N-representability conditions along a potential curve: starting from 5 electrons in 4 orbitals of the radical [NH]CC=O with its N–C2 bond stretched to 1.95 Å

We compare three geometries.
A. The radical C₂H₄NO (SMILES [NH]CC=O, with its heavy atoms numbered from the left), with its N–C2 bond stretched from 1.38 to 1.95 Å.
B. The radical C₂H₄NO, with its N–C2 bond stretched from 1.38 to 2.30 Å.
C. The radical C₂H₄NO, with its N–C2 bond stretched from 1.38 to 3.40 Å.

We keep 5 electrons in 4 localized ROHF/6-31G* orbitals of the doublet, and freeze the other 26. Filled in the mean field: 1 = σ(N–C2), 2 = sp(N). Half filled: 3 = p(N). Empty: 4 = σ*(N–C2).

H = Σ h_pq E_pq + ½ Σ (pq|rs)(E_pq E_rs − δ_qr E_ps), where E_pq = a_p†a_q + b_p†b_q, and a and b annihilate up and down electrons. Our bounds are for this finite model, defined by these rounded integrals, with h_pq = h_qp, (pq|rs) = (qp|rs) = (rs|pq) and all others zero. All energies are in millihartree. H leaves out the nuclear repulsion and the frozen electrons' energy, which change with the geometry, so only the gaps can be compared between geometries. Each integral is given at A/B/C.
h11 = −2438/−2168/−1783, h22 = −2913/−2904/−2837, h33 = −2601/−2551/−2455, h44 = −2006/−1920/−1721, h12 = −193/−133/−31, h13 = 3/2/0, h14 = −483/−517/−611, h23 = 1/0/0, h24 = −57/−51/−27, h34 = −5/−5/−1
(11|11) = 555/475/372, (11|22) = 459/440/394, (11|33) = 476/440/381, (11|44) = 536/476/392, (22|22) = 769/765/757, (22|33) = 630/639/645, (22|44) = 461/442/398, (33|33) = 680/688/695, (33|44) = 465/436/384, (44|44) = 565/516/433
(12|12) = 38/45/50, (13|13) = 26/20/16, (14|14) = 172/175/202, (23|23) = 95/102/107, (24|24) = 44/48/52, (34|34) = 21/19/17
(11|12) = 41/34/12, (11|14) = 35/31/28, (11|24) = 40/32/13, (22|12) = 3/−6/−8, (22|13) = −1/−1/0, (22|14) = 167/182/217, (22|24) = −13/−9/−2, (22|34) = 2/2/1, (33|12) = 18/10/−1, (33|13) = −1/−1/0, (33|14) = 163/176/209, (33|23) = −1/0/0, (33|24) = 6/6/2, (33|34) = 2/2/1, (44|12) = 28/23/9, (44|13) = 1/1/0, (44|14) = 6/1/−1, (44|24) = 34/28/12
(12|14) = 10/3/−4, (12|24) = 39/45/50, (13|14) = −1/−1/0, (13|23) = 20/12/2, (13|34) = 21/18/16, (14|24) = −3/−3/−3, (14|34) = 2/1/0, (23|24) = 1/0/0, (23|34) = 14/11/3

We want one set of conditions that bounds the energy E of the lowest doublet well at all three geometries. Which are needed where? The variational 2-RDM (two-electron reduced density matrix) lower bound, or bootstrap, is a semidefinite program. Its unknowns are the one- and two-body moments (expectation values), and it minimizes ⟨H⟩ under conditions that the true state meets. The moments that it finds, the minimizer, need not be those of any state. They can be taken real, and averaged over spin rotations. For an open shell, averaging over rotations makes the program smaller but the bound weaker. We start with the sum rules ⟨N⟩ = 5, ⟨E_pq N⟩ = 5⟨E_pq⟩ and ⟨S²⟩ = ¾, and with ⟨O†O⟩ ≥ 0 for every O that removes two electrons (the P condition), adds two (Q) or moves one (G). At each step we try further conditions, going on to larger ones, up to a limit, if none gains much. We shortlist them by their results, and from that list keep the cheapest that lowers the largest gap at least nine tenths as much as the best.

For orbital 1, say, α1 = a1†a1, β1 = b1†b1, α1′ = 1 − α1, n1 = E11, m1 = 2 − n1, q1 = n1 − 1, S1 is its spin, and z1, s1 and d1 project on zero, single and double occupation. Numbers are computed in floating point unless they are called proved. Proved bounds are rounded outwards. Unproved energies and gains can be off by 1 in their last digit, as we round them so that they add up. Working uses the printed numbers, an expectation value given without working uses the unrounded moments, and a 0 may be a small number rounded.

The upper bounds come from trial states. Their main configurations are given as the number of electrons in each orbital, with their weights rounded down.
At A, the lowest doublet eigenvector is at −8167.072, with 2210 94.9%, 0212 3.9%, 1211 0.84%, 1112 0.19%, 2012 0.08%, 2111 0.02%.
At B, the lowest doublet eigenvector is at −7809.202, with 2210 88.2%, 0212 8.6%, 1211 2.6%, 1112 0.29%, 2012 0.08%, 2111 0.05%.
At C, the lowest doublet eigenvector is at −7300.157, with 2210 59.1%, 0212 23.5%, 1211 17.0%, 1112 0.11%, 2111 0.06%, 2012 0.02%.

Step 1. P, Q and G leave gaps of 1.365, 2.517 and 2.224.

We look at A. We show a few of the moments, rounded, in units of 10⁻⁴. We mostly pick ones that differ a lot from the trial state's, or that a test below depends on.
moment | meaning | trial state | minimizer
q3 | excess electrons in p(N) | 0 | 36
s3 | p(N) singly occupied | 10000 | 9962
m1q3 | holes in σ(N–C2) times excess electrons in p(N) | 0 | 65
S3·S4 | spin correlation of p(N) and σ*(N–C2) | −54 | 33
E41 | an electron from σ(N–C2) to σ*(N–C2) | −184 | −205
E42² | a pair from sp(N) to σ*(N–C2) | −581 | −812
E31E43 | electrons from σ(N–C2) to p(N) and from p(N) to σ*(N–C2) | −1202 | −1628
Against the trial state, the minimizer changes the terms of H that move no electrons by +3.17. Among the others, it saves most on moving an electron from σ(N–C2) to σ*(N–C2) (−2.39), then a pair from sp(N) to σ*(N–C2) (−1.02), then a pair from σ(N–C2) to σ*(N–C2) (−0.85).

To find the numbered tests, we scan thousands of simple inequalities at the minimizer, and pick a few that it breaks, favouring short ones with a large estimated gain.

Erdahl's T1 condition is ⟨O†O + OO†⟩ ≥ 0 for any sum O of products of three annihilators. The three-body terms cancel.
(1) This tests the amplitude for moving an electron from σ(N–C2) to σ*(N–C2) with the T1 operators u = a1b3a4, v = a1b1a3 and w = a3a4b4, writing (u,v) for ⟨u†v + vu†⟩.
(u,u) = ⟨α1β3α4 + α1′β3′α4′⟩ = ⟨¼ m1 + ¼ n4 − ¼ m1q3 − ¼ m1n4 + ¼ q3n4 − ⅓ S1·S3 + ⅓ S1·S4 − ⅓ S3·S4⟩ = ¼(937) + ¼(961) − ¼(65) − ¼(1811) + ¼(58) − ⅓(−50) + ⅓(9) − ⅓(33) ≈ 28.7
(v,v) = ⟨α1β1α3 + α1′β1′α3′⟩ = ⟨½ − ½ m1 + ½ q3 + z1 − ½ m1q3⟩ = 5000 − ½(937) + ½(36) + 449 − ½(65) = 4966
(w,w) = ⟨α3α4β4 + α3′α4′β4′⟩ = ⟨½ − ½ q3 − ½ n4 + d4 + ½ q3n4⟩ = 5000 − ½(36) − ½(961) + 452 + ½(58) = 4982.5
(u,v) = ⟨a4†b3†b1a3⟩ = ⟨⅙ E41 + ⅙ E41q3 + ⅓ E31E43⟩ = ⅙(−205) + ⅙(−20) + ⅓(−1628) ≈ −580
(u,w) = ⟨−a3†b4†b3a1⟩ = ⟨−⅙ E41 − ⅙ E41q3 − ⅓ E31E43⟩ = −⅙(−205) − ⅙(−20) − ⅓(−1628) ≈ 580
(v,w) = ⟨a4†b4†b1a1⟩ = ⟨½ E41²⟩ = ½(−3914) = −1957
For O = 18u + v − w, (O,O) = 324(28.7) + 4966 + 4982.5 + 36(−580) − 36(580) − 2(−1957) ≈ −18599, which is impossible. The trial state gives 3458.

We look at B.
moment | meaning | trial state | minimizer
m1 | holes in σ(N–C2) | 2030 | 2208
z1 | σ(N–C2) empty | 868 | 1002
E41 | an electron from σ(N–C2) to σ*(N–C2) | −285 | −300
E43² | a pair from p(N) to σ*(N–C2) | 0 | −30
E31E43 | electrons from σ(N–C2) to p(N) and from p(N) to σ*(N–C2) | −2267 | −3165
Against the trial state, the minimizer changes the terms of H that move no electrons by +6.36. Among the others, it saves most on moving an electron from σ(N–C2) to σ*(N–C2) (−4.81), then a pair from σ(N–C2) to σ*(N–C2) (−3.20).

(2) An orbital that is empty or doubly occupied acts as a spin ½ (Anderson's pseudospin), which adding a pair flips. W = ¼[(n3 − 1)(n4 − 1) − (E34² + E43²)] is a product of the pseudospins of p(N) and σ*(N–C2). It is ¼ or −¾ if neither is singly occupied, and otherwise 0. So W ≤ ¼(1 − s3).
⟨¼(1 − s3) − W⟩ = ⟨¼ + ¼ q3 − ¼ s3 − ¼ q3n4 + ½ E43²⟩ = 2500 + ¼(30) − ¼(9954) − ¼(51) + ½(−30) = −8.75, which is impossible. The trial state gives 0.2.

(3) This tests the amplitude for moving an electron from σ(N–C2) to σ*(N–C2) with the T1 operators u = a1b3a4, v = a1b1a3 and w = a3a4b4.
(u,u) = ⟨α1β3α4 + α1′β3′α4′⟩ = ⟨¼ m1 + ¼ n4 − ¼ m1q3 − ¼ m1n4 + ¼ q3n4 − ⅓ S1·S3 + ⅓ S1·S4 − ⅓ S3·S4⟩ = 134
(v,v) = ⟨α1β1α3 + α1′β1′α3′⟩ = ⟨½ − ½ m1 + ½ q3 + z1 − ½ m1q3⟩ = 4874
(w,w) = ⟨α3α4β4 + α3′α4′β4′⟩ = ⟨½ − ½ q3 − ½ n4 + d4 + ½ q3n4⟩ = 4893
(u,v) = ⟨a4†b3†b1a3⟩ = ⟨⅙ E41 + ⅙ E41q3 + ⅓ E31E43⟩ = −1112
(u,w) = ⟨−a3†b4†b3a1⟩ = ⟨−⅙ E41 − ⅙ E41q3 − ⅓ E31E43⟩ = 1112
(v,w) = ⟨a4†b4†b1a1⟩ = ⟨½ E41²⟩ = −2859
For O = 7u + v − w, (O,O) = 49(134) + 4874 + 4893 + 14(−1112) − 14(1112) − 2(−2859) = −9085, which is impossible. The trial state gives 1725.

We look at C.
moment | meaning | trial state | minimizer
S1·S3 | spin correlation of σ(N–C2) and p(N) | −664 | 56
S1·S4 | spin correlation of σ(N–C2) and σ*(N–C2) | 401 | 14
S3·S4 | spin correlation of p(N) and σ*(N–C2) | −1024 | −213
E41² | a pair from σ(N–C2) to σ*(N–C2) | −7467 | −8912
E42² | a pair from sp(N) to σ*(N–C2) | −233 | −319
Against the trial state, the minimizer changes the terms of H that move no electrons by +22.66. Among the others, it saves most on moving a pair from σ(N–C2) to σ*(N–C2) (−29.18).

T2 is like T1, but for products of a creator followed by two annihilators.
(4) This tests the amplitude for moving an electron from σ(N–C2) to σ*(N–C2) with the T2 operators u = a3†a1a4, v = b3†a1b1 and w = b3†a4b4.
(u,u) = ⟨α1α3′α4 + α1′α3α4′⟩ = ⟨¼ m1 + ¼ n4 + ¼ m1q3 − ¼ m1n4 − ¼ q3n4 − ⅓ S1·S3 + ⅓ S1·S4 − ⅓ S3·S4⟩ = 109
(v,v) = ⟨α1β1β3′ + α1′β1′β3⟩ = ⟨½ − ½ m1 − ½ q3 + z1 + ½ m1q3⟩ = 4909
(w,w) = ⟨β3′α4β4 + β3α4′β4′⟩ = ⟨½ + ½ q3 − ½ n4 + d4 − ½ q3n4⟩ = 4896
(u,v) = ⟨a4†b3†b1a3⟩ = ⟨⅙ E41 + ⅙ E41q3 + ⅓ E31E43⟩ = −1574
(u,w) = ⟨−a3†b4†b3a1⟩ = ⟨−⅙ E41 − ⅙ E41q3 − ⅓ E31E43⟩ = 1574
(v,w) = ⟨a4†b4†b1a1⟩ = ⟨½ E41²⟩ = −4456
For O = 4u + v − w, (O,O) = 16(109) + 4909 + 4896 + 8(−1574) − 8(1574) − 2(−4456) = −4723, which is impossible. The trial state gives 173.

Braces limit O to some orbitals. Three sets in braces give the orbitals for each of O's three factors. Doublet or quartet limits O to that spin. We can ask that a few orbitals have a positive reduced density matrix, with only the electron numbers and spins that the other orbitals can complete. Its higher moments are new unknowns, shared with any other condition on those orbitals.
A condition's cost is its number of Lagrange multipliers: one for an equation or inequality, and r(r + 1)/2 for each spin block with r rows, which makes 424 for P, Q and G. Its gain is the rise in the bound when we add it and solve again.
To search for good orbitals for a type of condition, we estimate the gains of many choices at one geometry, solve with up to three of the most promising, and list the best at that geometry. Other candidates may just take the orbitals of a numbered test. In all we solve with 15 conditions, and list 9.
condition | cost | gain at A | gain at B | gain at C | largest gap
(1) with any coefficients | 6 | 0.645 | 1.813 | 1.965 | 0.720
(4) with any coefficients | 6 | 0.645 | 1.713 | 1.896 | 0.804
T1 on {3}{1,4}{1,4} | 11 | 0.756 | 1.905 | 2.002 | 0.612
(2) for every choice of orbitals | 12 | 0.009 | 0.007 | 0.006 | 2.510
T2 on {4}†{3}{1,4} | 13 | 0.291 | 1.049 | 1.188 | 1.468
density matrix of {1,4} | 14 | 0.182 | 0.151 | 0.000 | 2.366
doublet T2 on {1,4}†{3}{1,4} | 36 | 0.939 | 1.982 | 1.994 | 0.535
T1 on {1,3,4} | 37 | 0.759 | 1.917 | 2.050 | 0.606
quartet T2 on {1,3,4} | 45 | 0.386 | 1.498 | 1.960 | 1.019
We keep (1) with any coefficients, and the gaps become 0.720, 0.704 and 0.259.

Step 2. The largest gap is at A.
moment | meaning | trial state | minimizer
m2 | holes in sp(N) | 40 | 60
s3 | p(N) singly occupied | 10000 | 9987
m1n4 | holes in σ(N–C2) times electrons in σ*(N–C2) | 1697 | 1726
E21² | a pair from σ(N–C2) to sp(N) | 118 | 152
E42² | a pair from sp(N) to σ*(N–C2) | −581 | −751

(5) This tests the amplitude for moving a pair from σ(N–C2) to sp(N) with the T1 operators u = a1b1a4, v = a1a4b4 and w = a2b2a4.
(u,u) = ⟨α1β1α4 + α1′β1′α4′⟩ = ⟨½ n4 + z1 − ½ m1n4⟩ = ½(950) + 399 − ½(1726) = 11
(v,v) = ⟨α1α4β4 + α1′α4′β4′⟩ = ⟨½ m1 + d4 − ½ m1n4⟩ = ½(903) + 436 − ½(1726) = 24.5
(w,w) = ⟨α2β2α4 + α2′β2′α4′⟩ = ⟨½ n4 + z2 − ½ m2n4⟩ = ½(950) + 16 − ½(111) = 435.5
(u,v) = ⟨b4†b1α1′ − b4†b1α4⟩ = ⟨−½ E41n4 + ½ E41m1⟩ = −½(68) + ½(54) = −7
(u,w) = ⟨a2†b2†b1a1⟩ = ⟨½ E21²⟩ = ½(152) = 76
(v,w) = ⟨−a1†b4†b2a2⟩ = ⟨−½ E12E42⟩ = −½(−11) = 5.5
For O = 6u + 2v − w, (O,O) = 36(11) + 4(24.5) + 435.5 + 24(−7) − 12(76) − 4(5.5) = −172.5, which is impossible. The trial state gives 78. Mixing in 172.5/250.5 ≈ 69% of the trial state would repair it, so alone it can close at most that much of the gap.

We solve with 12 conditions, and list 6.
condition | cost | gain at A | gain at B | gain at C | largest gap
(5) alone | 1 | 0.023 | 0.000 | 0.000 | 0.704
density matrix of {3,4} | 14 | 0.000 | 0.011 | 0.037 | 0.720
doublet T2 on {1,4}†{3}{1,4} | 36 | 0.294 | 0.169 | 0.029 | 0.535
T1 on {1,2,4} | 37 | 0.150 | 0.098 | 0.051 | 0.606
T2 on {3}†{1,4}{1,2,4} | 42 | 0.302 | 0.273 | 0.048 | 0.431
quartet T2 on {1,2,3} | 45 | 0.001 | 0.000 | 0.000 | 0.719
We keep T2 on {3}†{1,4}{1,2,4}, and the gaps become 0.418, 0.431 and 0.211.

Step 3. The largest gap is at B.
moment | meaning | trial state | minimizer
q3 | excess electrons in p(N) | 1 | 20
s3 | p(N) singly occupied | 9999 | 9980
m1q3 | holes in σ(N–C2) times excess electrons in p(N) | 1 | 24
E43 | an electron from p(N) to σ*(N–C2) | −15 | −175
E42² | a pair from sp(N) to σ*(N–C2) | −541 | −673

(6) This tests the amplitude for moving an electron from p(N) to σ*(N–C2) with the T1 operators u = a1a3b3, v = a1a3b4 and w = b1a3a4.
(u,u) = ⟨α1α3β3 + α1′α3′β3′⟩ = ⟨½ + ½ q3 − ½ s3 − ½ m1q3⟩ = 8
(v,v) = ⟨α1α3β4 + α1′α3′β4′⟩ = ⟨¼ m1 + ¼ n4 − ¼ m1q3 − ¼ m1n4 + ¼ q3n4 + ⅓ S1·S3 − ⅓ S1·S4 − ⅓ S3·S4⟩ = 94
(w,w) = ⟨β1α3α4 + β1′α3′α4′⟩ = ⟨¼ m1 + ¼ n4 − ¼ m1q3 − ¼ m1n4 + ¼ q3n4 − ⅓ S1·S3 − ⅓ S1·S4 + ⅓ S3·S4⟩ = 32
(u,v) = ⟨−b4†b3α1′ + b4†b3α3⟩ = ⟨½ E43 − ½ E43m3 − ⅓ E43m1 + ⅙ E41E13⟩ = −49
(u,w) = ⟨−a4†b1†b3a1⟩ = ⟨⅙ E43m1 − ⅓ E41E13⟩ = −27
(v,w) = ⟨−a1†b4†b1a4⟩ = ⟨⅔ S1·S4⟩ = 35
For O = 4u + v + w, (O,O) = 16(8) + 94 + 32 + 8(−49) + 8(−27) + 2(35) = −284, which is impossible. The trial state gives 142. So alone it can close at most 284/426 ≈ 67% of the gap.

We solve with 21 conditions, and list 11.
condition | cost | gain at A | gain at B | gain at C | largest gap
(6) alone | 1 | 0.000 | 0.014 | 0.035 | 0.418
quartet T2 on {1,2} | 3 | 0.000 | 0.000 | 0.000 | 0.431
quartet T1 | 10 | 0.000 | 0.000 | 0.000 | 0.431
density matrix of {1,4} | 14 | 0.000 | 0.000 | 0.000 | 0.431
doublet T2 on {1,4}†{3}{3,4} | 21 | 0.000 | 0.019 | 0.076 | 0.418
T2 on {1,4}†{3}{3,4} | 24 | 0.000 | 0.019 | 0.076 | 0.418
T1 on {1,3,4} | 37 | 0.000 | 0.028 | 0.084 | 0.418
T1 on {1,2,4} | 37 | 0.084 | 0.092 | 0.047 | 0.339
density matrix of {1,3,4} | 69 | 0.200 | 0.204 | 0.114 | 0.227
quartet T2 on {1,2,3,4}†{1,4}{3,4} | 78 | 0.013 | 0.026 | 0.075 | 0.405
T1 on {2}{1,3,4}{1,2,3,4} | 84 | 0.011 | 0.072 | 0.051 | 0.407
We keep the density matrix of {1,3,4}, and the gaps become 0.218, 0.227 and 0.097.

T2′ extends T2 by letting each of its two squares add its own single annihilators, on any of the same orbitals, to O.
The non-parallelity error, the largest gap less the smallest, has gone from 1.152 to 0.130. For comparison, P, Q and G would leave 0.286, 0.246 and 0.075 with all of T1 at a cost of 220, or 0.000, 0.000 and 0.000 with all of T2′ at a cost of 2928.

For the member of the multiplet with Sz = S, which S₊ annihilates, instead of the average over rotations, P, Q and G alone would cost 1156 and leave an energy gap of 0.000 at A, 0.000 at B and 0.000 at C.

For the conditions that we kept, the Lagrange multipliers write H as a constant plus terms with nonnegative expectation values (a sum-of-squares certificate, too long to print). Rounding them and the trial states, checking in exact arithmetic and rounding the result outwards proves −8167.290 ≤ E(A) ≤ −8167.072, −7809.430 ≤ E(B) ≤ −7809.202 and −7300.255 ≤ E(C) ≤ −7300.157.
Evaluating the certificate in the trial state shows where the remaining gap at B is, rounded so as to add up: 0.036 in P, 0.061 in Q, 0.118 in G and 0.012 in the density matrix of {1,3,4}. The other conditions have under 0.001 each.